Testing a local energy checked on a grid for a three-term power-law potential in three dimensions

(a) A particle in three dimensions has H = −∇² + V with V = r/2 − 16/r + 2/r² (ħ²/2m = 1). E₀ is its lowest energy. The ground state has no node, so work among radial states. Here ∇²ψ = ψ″ + 2ψ′/r, with weight r². Let C be the least value of Hξ/ξ at r = 1, 2 and 3, where ξ > 0 has −ξ′/ξ = 4 − 3/r. Prove or refute the claim E₀ ≥ C.
(b) A particle in three dimensions has H = −∇² + V with V = r/2 − 16/r + 4/r² (ħ²/2m = 1). E₀ is its lowest energy with angular momentum ℓ = 1. Writing ψ = rYf(r), with Y a spherical harmonic, makes f a radial function in 5 dimensions, with ∇²f = f″ + 4f′/r and weight r⁴. Let C be the least value of Hξ/ξ at r = 1, 2 and 3, where ξ > 0 stands for f and has −ξ′/ξ = 3 − 2/r. Prove or refute the claim E₀ ≥ C.
(c) A particle in three dimensions has H = −∇² + V with V = r/2 − 16/r + 6/r² (ħ²/2m = 1). E₀ is its lowest energy with angular momentum ℓ = 2. Writing ψ = r²Yf(r), with Y a spherical harmonic, makes f a radial function in 7 dimensions, with ∇²f = f″ + 6f′/r and weight r⁶. Let C be the least value of Hξ/ξ at r = 1, 2 and 3, where ξ > 0 stands for f and has −ξ′/ξ = 5/2 − 3/(2r). Prove or refute the claim E₀ ≥ C.

Bounds are rounded outwards (lower ones down, upper ones up), energy variances are rounded up, and in the proof C is rounded towards E₀. Gaps and percentages come from the rounded numbers as printed.

(a) The local energy is r/2 − 16/r + 2/r² + (8/r − 3/r²) − (16 − 24/r + 9/r²) = r/2 − 16 + 16/r − 10/r², with the values
  r = 1: 1/2 − 16 + 16 − 10 = −19/2
  r = 2: 1 − 16 + 8 − 5/2 = −19/2
  r = 3: 3/2 − 16 + 16/3 − 10/9 = −185/18
so C = −185/18 > −10.2778. But at r = 1/2 it is 1/4 − 16 + 32 − 40 = −95/4, which is lower, so Barta's inequality with ξ does not give C.

The state ψ = r e^(−ar) has ⟨rⁿ⁺¹⟩/⟨rⁿ⟩ = (n + 5)/(2a), and kinetic energy a²/3. So ⟨H⟩ = a²/3 + 5/(4a) − 8a + 2a²/3, which has a minimum near a = 4.04, and a = 4 gives E₀ ≤ 16/3 + 5/16 − 32 + 32/3 = −251/16 = −15.6875. That is less than C, so the claim is false.

A valid lower bound. For real W(r), integrating ‖ψ′ + Wψ‖² by parts gives H = A†A + U, with A = d/dr + W and U = V + div W − W², where div W = W′ + 2W/r (it is enough to treat ψ that vanish near r = 0). As A†A ≥ 0, E₀ ≥ inf U, and a number lies under U if the difference can be written with no negative term. With W = b + a/r, U = r/2 − b² + (−2ab + 2b − 16)/r + (−a² + a + 2)/r², and inf U is largest near a = −1.00 and b = 4.03. For W = 201/50 − 1/r,
  div W = 201/(25r) − 1/r² and W² = 40401/2500 − 201/(25r) + 1/r²
  U = r/2 − 40401/2500 + 2/(25r)
  r(U + 7881/500) = r²/2 − 249r/625 + 2/25 = (1/2)(r − 2/5)² + r/625 ≥ 0
so E₀ ≥ −7881/500 = −15.762.

So −15.7620 ≤ E₀ ≤ −15.6875, a gap of 0.46% of the zero-point energy (16.2). Numerically (uncertified) E₀ ≈ −15.68929. On the same scale the lower bound misses it by 0.45%, and the upper by 0.011%. C ≈ −10.27778 lies above the numerical E₀ by 33% of that scale.

(b) The local energy is r/2 − 16/r + 4/r² + (12/r − 6/r²) − (9 − 12/r + 4/r²) = r/2 − 9 + 8/r − 6/r², with the values
  r = 1: 1/2 − 9 + 8 − 6 = −13/2
  r = 2: 1 − 9 + 4 − 3/2 = −11/2
  r = 3: 3/2 − 9 + 8/3 − 2/3 = −11/2
so C = −13/2 = −6.5. But at r = 1/2 it is 1/4 − 9 + 16 − 24 = −67/4, which is lower, so Barta's inequality with ξ does not give C.

Let E₁ be the next level in this sector. The Kratzer potential V₀ = 4/r² − 18/r has levels eₙ = −81/(n + 3)². Since
  r(V − V₀ − 2) = r²/2 − 2r + 2 = (1/2)(r − 2)² ≥ 0
min–max gives E₁ ≥ −81/16 + 2 = −49/16 > −13/4. If E₁ ≥ ρ, then (H − E₀)(H − ρ) ≥ 0, so a state of mean energy η < ρ and variance σ² gives Temple's bounds η − σ²/(ρ − η) ≤ E₀ ≤ η.

For f = φ = r e^(−11r/4), (H + 121/16)f = (r/2 + 1/(2r))φ. Averaging over the normalized φ², ⟨rⁿ⁺¹⟩/⟨rⁿ⟩ = 2(n + 7)/11, so ⟨1/r²⟩ = 121/120, ⟨1/r⟩ = 11/12, ⟨r⟩ = 14/11 and ⟨r²⟩ = 224/121. Then
  (f, (H + 121/16)f) = ⟨r/2 + 1/(2r)⟩ = 7/11 + 11/24 = 289/264
  ‖(H + 121/16)f‖² = ⟨r²/4 + 1/2 + 1/(4r²)⟩ = 56/121 + 1/2 + 121/480 = 70561/58080
so η = −121/16 + 289/264 = −3415/528 and σ² = 70561/58080 − (289/264)² < 0.0166. Thus E₀ ≥ −3415/528 − 0.0166/(−13/4 + 3415/528) > −6.4730. That exceeds C, so the claim is true here.

So −6.4730 ≤ E₀ ≤ −6.4678, a gap of 0.056% of the height above the bottom of the well (9.28). Numerically (uncertified) E₀ ≈ −6.47051. On the same scale the lower bound misses it by 0.027%, and the upper by 0.029%. C = −6.5 lies below the numerical E₀ by 0.32% of that scale.

(c) The local energy is r/2 − 16/r + 6/r² + (15/r − 15/(2r²)) − (25/4 − 15/(2r) + 9/(4r²)) = r/2 − 25/4 + 13/(2r) − 15/(4r²), with the values
  r = 1: 1/2 − 25/4 + 13/2 − 15/4 = −3
  r = 2: 1 − 25/4 + 13/4 − 15/16 = −47/16
  r = 3: 3/2 − 25/4 + 13/6 − 5/12 = −3
so C = −3. But at r = 1/2 it is 1/4 − 25/4 + 13 − 15 = −8, which is lower, so Barta's inequality with ξ does not give C.

The Kratzer potential V₀ = 6/r² − 20/r has levels eₙ = −100/(n + 4)². Since
  r(V − V₀ − 14/5) = r²/2 − 14r/5 + 4 = (1/2)(r − 14/5)² + 2/25 ≥ 0
min–max gives E₁ ≥ −4 + 14/5 = −6/5.

For f = φ = r e^(−13r/6), (H + 169/36)f = (r/2 + 4/(3r))φ. Averaging over the normalized φ², ⟨rⁿ⁺¹⟩/⟨rⁿ⟩ = 3(n + 9)/13, so ⟨1/r²⟩ = 169/504, ⟨1/r⟩ = 13/24, ⟨r⟩ = 27/13 and ⟨r²⟩ = 810/169. Then
  (f, (H + 169/36)f) = ⟨r/2 + 4/(3r)⟩ = 27/26 + 13/18 = 206/117
  ‖(H + 169/36)f‖² = ⟨r²/4 + 4/3 + 16/(9r²)⟩ = 405/338 + 4/3 + 338/567 = 599407/191646
so η = −169/36 + 206/117 = −1373/468 and σ² = 599407/191646 − (206/117)² < 0.0277. Thus E₀ ≥ −1373/468 − 0.0277/(−6/5 + 1373/468) > −2.9498. That exceeds C, so the claim is true here.

So −2.9498 ≤ E₀ ≤ −2.9337, a gap of 0.22% of the height above the bottom of the well (7.35). Numerically (uncertified) E₀ ≈ −2.94323. On the same scale the lower bound misses it by 0.089%, and the upper by 0.13%. C = −3 lies below the numerical E₀ by 0.77% of that scale.